Delsarte–Yudin and Cohn–Woo three-point bounds for 52 particles on the sphere S⁶ with the Yukawa repulsion exp(−3r)/r

N = 52 classical particles lie on the unit sphere in ℝ⁷, and r is the chord between two. The energy E sums exp(−3r)/r over all 1326 pairs, and E₀ is its minimum.

Bounds are rounded outwards (lower ones down, upper ones up). The percentages that pairs and triples leave or close come from the printed bounds.

Write exp(−3r)/r as f(t), with t = x·y = 1 − r²/2. The zonal polynomials of S⁶ are P₁ = t, P₂ = (7t² − 1)/6, P₃ = (3t³ − t)/2, P₄ = (33t⁴ − 18t² + 1)/16, P₅ = (143t⁵ − 110t³ + 15t)/48, … By the addition theorem, each structure factor S_k = 1 + (1/26) Σ_pairs P_k(t) is a sum of squares. For h = Σ c_k P_k,
E = 1352 c₀ − 26 h(1) + Σ_pairs (f − h) + 26 Σ_(k≥1) c_k S_k,
so E₀ ≥ 1352 c₀ − 26 h(1) if h ≤ f and c₁, c₂, … ≥ 0.

Where should h touch f? The uniform moments are ⟨t^j⟩ = 0, 1/7, 0, 1/21, 0, … If S₁ to S_m vanished, a particle's 51 partners would have Σ t^j = 52⟨t^j⟩ − 1 = −1, 45/7, −1, 31/21, −1, … up to j = m. Rule m, the Gauss or Radau quadrature for these sums, puts w partners at each root t of a polynomial. As f's derivatives are nonnegative, its Hermite interpolant there is an h ≤ f. Each has c_k ≥ 0, and proves E₀ ≥ 26 Σ w f. The last column is the rule's own 1 + Σ w P_(m+1)(t), which no real configuration can make negative. All entries are calculated from the unrounded t and w.
m | polynomial | t (w) | f(t) | lower bound | S_(m+1)
1 | 51t + 1 | −0.020 (51) | 0.009655 | 12.80 | −7.5
2 | (t + 1)(175t − 19) | −1 (5.9), 0.109 (45.1) | 0.001239, 0.01364 | 16.18 | −7.3
3 | 154t² + 21t − 19 | −0.426 (22.04), 0.290 (28.96) | 0.003734, 0.02348 | 19.822 | −1.1
4 | (t + 1)(171t² + 4t − 19) | −1 (0.85), −0.345 (24.41), 0.322 (25.73) | 0.001239, 0.004446, 0.02609 | 20.305 | 0.35
At m = 5, 51t³ + 63t² − 3t − 7 has a root outside (−1, 1). Rule 4 has S₆ = 3.6, S₇ = −0.010, S₈ = 0.87, S₉ = 0.23, S₁₀ = 2.2. Imposing S_k ≥ 0 up to k = 18 gives 20.305.

For an explicit h of degree 4, round the nodes to −1, −0.35, −0.35, 0.3, 0.3 (doubled where h is tangent). Calculated unrounded and shown to 6 decimals, f's divided differences are
order 0: 0.001239, 0.0044, 0.0044, 0.024285, 0.024285
order 1: 0.004863, 0.009663, 0.030593, 0.078921
order 2: 0.007385, 0.032199, 0.074352
order 3: 0.019088, 0.06485
order 4: 0.035202
h = 0.001239 + 0.004863(t + 1) + 0.007385(t + 1)(t + 0.35) + 0.019088(t + 1)(t + 0.35)² + 0.035202(t + 1)(t + 0.35)²(t − 0.3)
= 0.009731 + 0.026159t + 0.050835t² + 0.06837t³ + 0.035202t⁴
= 0.01867 + 0.048949 P₁ + 0.060031 P₂ + 0.04558 P₃ + 0.017067 P₄.
Here f − h = (t + 1)(t + 0.35)²(t − 0.3)² f⁽⁵⁾(ξ)/120 ≥ 0, h(1) = 0.1903 and E₀ ≥ 20.29.

Could real particles follow rule 4? Call its shells A, B, C. The polynomials ℓ_a = Σ ℓ_ak P_k that are 1 on shell a and 0 on the others are 0.0367 + 0.027 P₁ + 0.9903 P₂, 0.4098 − 1.5526 P₁ − 1.9624 P₂, 0.5535 + 1.5256 P₁ + 0.9721 P₂. Sums of their products would be uniform averages, so a pair in shell c, at t, would carry 52 Σ ℓ_ak ℓ_bk P_k(t)/n_k − ℓ_a(1)δ_bc − ℓ_b(1)δ_ac triangles with the other sides a and b, where n_k = 1, 7, 27 counts harmonics. The table uses the unrounded t and ℓ, and takes each triangle on one of its sides.
ab on c | Gram determinant | count
AA on A | −4 | −0.155
AB on A | −1.81 | 0.456
AC on A | −0.46 | −0.448
BB on A | −0.477 | −1.759
BC on A | −0.001 | 25.717
CC on A | −0.414 | 0.463
BB on B | 0.56 | 8.555
BC on B | 0.735 | 14.92
CC on B | 0.602 | 9.914
CC on C | 0.756 | 15.312
The count is negative for AA on A, AC on A and BB on A. The count is positive, although a negative determinant forbids the triangle, for AB on A, BC on A and CC on A.

For three distinct particles x, y, z let u = x·y, v = x·z, p = y·z − uv and q = (1 − u²)(1 − v²). The zonal polynomials of the azimuths about x become Q₀ = 1, Q₁ = p, Q₂ = (6p² − q)/5, Q₃ = (8p³ − 3pq)/5, Q₄ = (80p⁴ − 48p²q + 3q²)/35, Q₅ = (24p⁵ − 20p³q + 3pq²)/7, … Averaged over triples, M_k[i, j] = 50⟨u^i v^j Q_k⟩ + ⟨u^(i+j) (1 − u²)^k⟩ is positive semidefinite, by the same addition theorem, and the Gram determinant requires q ≥ p². A semidefinite program adds this up to total degree D, and interval arithmetic verifies its bound.
D | moments | nearest shells t (w) with w > 0.06, uncertified | lower bound | seconds
8 | 40 | −1 (0.8), −0.85 (0.1), −0.34 (24.4), 0.32 (25.7) | 20.320 | 0.4
10 | 66 | −1 (0.7), −0.87 (0.3), −0.35 (21.8), −0.25 (2.7), 0.32 (25.5) | 20.338 | 1.0
12 | 101 | …, −0.77 (0.1), −0.55 (1.4), −0.33 (23.3), 0.14 (0.5), 0.33 (25) | 20.3499 | 2.2
14 | 146 | …, −0.61 (0.8), −0.34 (23.3), −0.15 (0.6), 0.15 (0.8), 0.33 (24.7) | 20.3571 | 12
16 | 203 | …, −0.43 (1.3), −0.33 (22.6), 0.06 (0.1), 0.23 (1.8), 0.33 (23.7) | 20.3583 | 24

The best of 1000 numerical descents has, numerically, 10 kinds of site, with t from −0.998 to 0.453. Its verified energy gives 20.3583 ≤ E₀ ≤ 20.4460. Random positions average 31.53, so the correlation energy (the amount that the upper bound saves) is 11.08. Pairs alone leave 1.3% of the correlation energy. Triples close 10.6% of that at D = 8, 23.4% at D = 10, 31.8% at D = 12, 37.0% at D = 14 and 37.8% at D = 16, leaving 0.79%.

At D = 10 the gain over pairs (uncertified) falls to 83% without M₀, 19% without M₁, 48% without M₂ and 32% without M₃. It stays above 95% without any one of q ≥ p², M₄ and M₅. At D = 16, S₁ to S₈ are 0, 0.00062, 0, 0.046, 0.38, 3.4, 0.16, 0.85 in the relaxed optimum (where 0 means under 10⁻⁴) and 0.00020, 0.0057, 0.026, 0.11, 0.27, 3.4, 0.15, 0.88 in the trial. On the trial, the certificate's slack comes from M₃ (27%), penalized triangles (24%), M₂ (20%), M₀ (13%), M₁ (10%), M₄ (6%) and smaller terms (under 1%). No pair's slack can exceed the gap, so interval bounds on it show that a ground state has every r ≥ 0.41.